When does the hard sphere with a polarization tail first bind in the s wave? Pointwise and averaged bounds

Take H = −∇² − g v(r) (ħ = 1, mass ½) in the continuum in three dimensions, with v(r) = 1/r⁴ outside a hard core at r = 1, where the wavefunction vanishes. Bound states with ℓ = 0 appear at g = g₁, g₂, …. Write the radial function at zero energy as f/r, and bound g₁ by iterating from f₀ = 1 − 1/r². Compare the start 1 − 1/r⁴, and the case of ℓ = 1.

Bounds are rounded outwards (lower ones down, upper ones up), and Temple's parameter ρ is rounded down. Errors and gaps come from the printed numbers.

Let h = Gf be the bounded solution of −h″ = v f with h(1) = 0. G has a positive kernel and eigenvalues 1/gⱼ, so g₁ lies between the extremes of f/Gf for any positive f (Collatz–Wielandt). Put fₙ₊₁ = Gfₙ.

v f₀ = 1/r⁴ − 1/r⁶
f₁ = 7/60 − 1/(6r²) + 1/(20r⁴)
f₀/f₁ has its minimum 1/(7/60) = 60/7 ≈ 8.5714 at r = ∞, and has its maximum, from the slopes, 2/(2/15) = 15 at r = 1. Indeed f₀ − (60/7)f₁ = 3z²(1 − z²)/7 ≥ 0, with z = 1/r.
v f₁ = 7/(60r⁴) − 1/(6r⁶) + 1/(20r⁸)
f₂ = 31/2520 − 7/(360r²) + 1/(120r⁴) − 1/(840r⁶)
f₁/f₂ has its minimum (7/60)/(31/2520) = 294/31 ≈ 9.4839 at r = ∞, and has its maximum, from the slopes, (2/15)/(4/315) = 21/2 = 10.5 at r = 1. Indeed f₁ − (294/31)f₂ = z²(1 − z²)(11 − 7z²)/620 ≥ 0, with z = 1/r.
v f₂ = 31/(2520r⁴) − 7/(360r⁶) + 1/(120r⁸) − 1/(840r¹⁰)
f₃ = 127/100800 − 31/(15120r²) + 7/(7200r⁴) − 1/(5040r⁶) + 1/(60480r⁸)
f₂/f₃ has its minimum (31/2520)/(127/100800) = 1240/127 ≈ 9.7638 at r = ∞, and has its maximum, from the slopes, (4/315)/(2/1575) = 10 at r = 1. Then f₄ is found in the same way, but not written out.

G is symmetric, so aᵢ₊ⱼ = ∫₁^∞ v fᵢ fⱼ dr depends only on i + j, and each aₖ/aₖ₊₁ is a Rayleigh quotient above g₁.
a₀ = 1/3 − 2/5 + 1/7 = 8/105 ≈ 0.07619048
a₁ = 7/180 − 17/300 + 13/420 − 1/180 = 4/525 ≈ 0.007619048, a₀/a₁ = 10
a₂ = 31/7560 − 2/315 + 1/252 − 1/945 + 1/9240 = 8/10395 ≈ 0.0007696008, a₁/a₂ = 99/10 = 9.9
a₃ = 127/302400 − 143/216000 + 457/1058400 − 59/453600 + 13/665280 − 1/786240 = 5528/70945875 ≈ 0.00007791855, a₂/a₃ = 6825/691 ≈ 9.876990
a₄ = 16/2027025 ≈ 7.893341×10⁻⁶, a₃/a₄ = 691/70 ≈ 9.871429

Temple's inequality needs a number ρ ≤ g₂. Here Tr G = ∫₁^∞ r v (1 − 1/r) dr = 1/6 ≈ 0.16667, so g₁ ≤ a₁/a₂ ≤ 9.9 gives g₂ ≥ 1/(1/6 − 1/9.9) ≥ 15.2. With ρ = 15.2, g₁ ≥ (ρaₖ₊₁ − aₖ)/(ρaₖ₊₂ − aₖ₊₁) if the numerator is positive, and k = 0 gives about 0.0396190/0.00407888. The row for fₙ gives the extremes of fₙ₋₁/fₙ, and then Temple's lower and Rayleigh's upper bound from the unrounded moments up to a₂ₙ, each pair with its relative gap.

iterate | least ratio | greatest | gap/g₁ | Temple | Rayleigh | gap/g₁
f₁ | 8.57 | 15.00 | 65% | 9.71 | 9.900 | 1.9%
f₂ | 9.48 | 10.50 | 10% | 9.8611 | 9.8715 | 0.11%
f₃ | 9.76 | 10.00 | 2.4% | 9.86908 | 9.86972 | 0.0065%
f₄ | 9.841 | 9.900 | 0.60% | 9.869572 | 9.8696115 | 0.00040%

A validated node count gives 9.86960440 < g₁ < 9.86960441, and g₂ ≈ 39.48. Measured from the middle of that interval, the last step divided the least ratio's error by 3.8 and Rayleigh's by 16. Knowing g₂ ≥ 39.4 would raise Temple's bound at f₂ to 9.869569, and cut its error from 0.086% to 0.00036%.

Starting instead from f₀ = 1 − 1/r⁴:
v f₀ = 1/r⁴ − 1/r⁸
f₁ = 1/7 − 1/(6r²) + 1/(42r⁶)
f₀/f₁ has its minimum 1/(1/7) = 7 at r = ∞, and has its maximum, from the slopes, 4/(4/21) = 21 at r = 1. Indeed f₀ − 7f₁ = z²(1 − z²)(7 + z²)/6 ≥ 0, with z = 1/r.
v f₁ = 1/(7r⁴) − 1/(6r⁶) + 1/(42r¹⁰)
f₂ = 239/15120 − 1/(42r²) + 1/(120r⁴) − 1/(3024r⁸)
f₁/f₂ has its minimum (1/7)/(239/15120) = 2160/239 ≈ 9.0377 at r = ∞, and has its maximum, from the slopes, (4/21)/(16/945) = 45/4 = 11.25 at r = 1. Indeed f₁ − (2160/239)f₂ = z²(1 − z²)(487 − 269z² − 30z⁴)/10038 ≥ 0, with z = 1/r.
a₀ = 1/3 − 2/7 + 1/11 = 32/231 ≈ 0.1385281
a₁ = 1/21 − 1/30 − 1/49 + 4/189 − 1/546 = 1136/85995 ≈ 0.01321007, a₀/a₁ = 8190/781 ≈ 10.48656
a₂ = 239/45360 − 1/210 − 113/105840 + 1/378 − 131/166320 + 1/45360 = 32/24255 ≈ 0.001319316, a₁/a₂ = 781/78 ≈ 10.01282
So a₁/a₂ gives g₁ ≤ 10.02, an error of 1.5% instead of 0.31%, and f₁/f₂ lies between 9.03 and 11.25, a gap of 22% instead of 10%.

For ℓ = 1, the radial function is f/r², −h″ + 2h′/r = v f with h(1) = 0, and aᵢ₊ⱼ = ∫₁^∞ v fᵢ fⱼ dr/r². From f₀ = 1 − 1/r²:
v f₀ = 1/r⁴ − 1/r⁶
f₁ = 9/140 − 1/(10r²) + 1/(28r⁴)
f₀/f₁ has its minimum 1/(9/140) = 140/9 ≈ 15.556 at r = ∞, and has its maximum, from the slopes, 2/(2/35) = 35 at r = 1. Indeed f₀ − (140/9)f₁ = 5z²(1 − z²)/9 ≥ 0, with z = 1/r.
v f₁ = 9/(140r⁴) − 1/(10r⁶) + 1/(28r⁸)
f₂ = 19/5400 − 9/(1400r²) + 1/(280r⁴) − 1/(1512r⁶)
f₁/f₂ has its minimum (9/140)/(19/5400) = 2430/133 ≈ 18.271 at r = ∞, and has its maximum, from the slopes, (2/35)/(4/1575) = 45/2 = 22.5 at r = 1. Indeed f₁ − (2430/133)f₂ = 5z²(1 − z²)(13 − 9z²)/3724 ≥ 0, with z = 1/r.
a₀ = 1/5 − 2/7 + 1/9 = 8/315 ≈ 0.02539683
a₁ = 9/700 − 23/980 + 19/1260 − 1/308 = 148/121275 ≈ 0.001220367, a₀/a₁ = 770/37 ≈ 20.81081
a₂ = 19/27000 − 47/33075 + 1/900 − 4/10395 + 1/19656 = 472/7882875 ≈ 0.00005987663, a₁/a₂ = 2405/118 ≈ 20.38136
a₃ = 22024/7449316875 ≈ 2.956513×10⁻⁶, a₂/a₃ = 55755/2753 ≈ 20.25245
a₄ = 13232/90455990625 ≈ 1.462811×10⁻⁷, a₃/a₄ = 234005/11578 ≈ 20.21118
Tr G² = 1/350 ≈ 0.0028571 and g₁ ≤ a₁/a₂ ≤ 20.39 allow ρ = 47. Temple's quotient at f₂ is about 0.0000790795/(3.91870×10⁻⁶), so the moments give 20.180 ≤ g₁ ≤ 20.212, while f₁/f₂ lies between 18.2 and 22.5. These gaps are 0.16% and 21% of the node count's g₁ ≈ 20.19.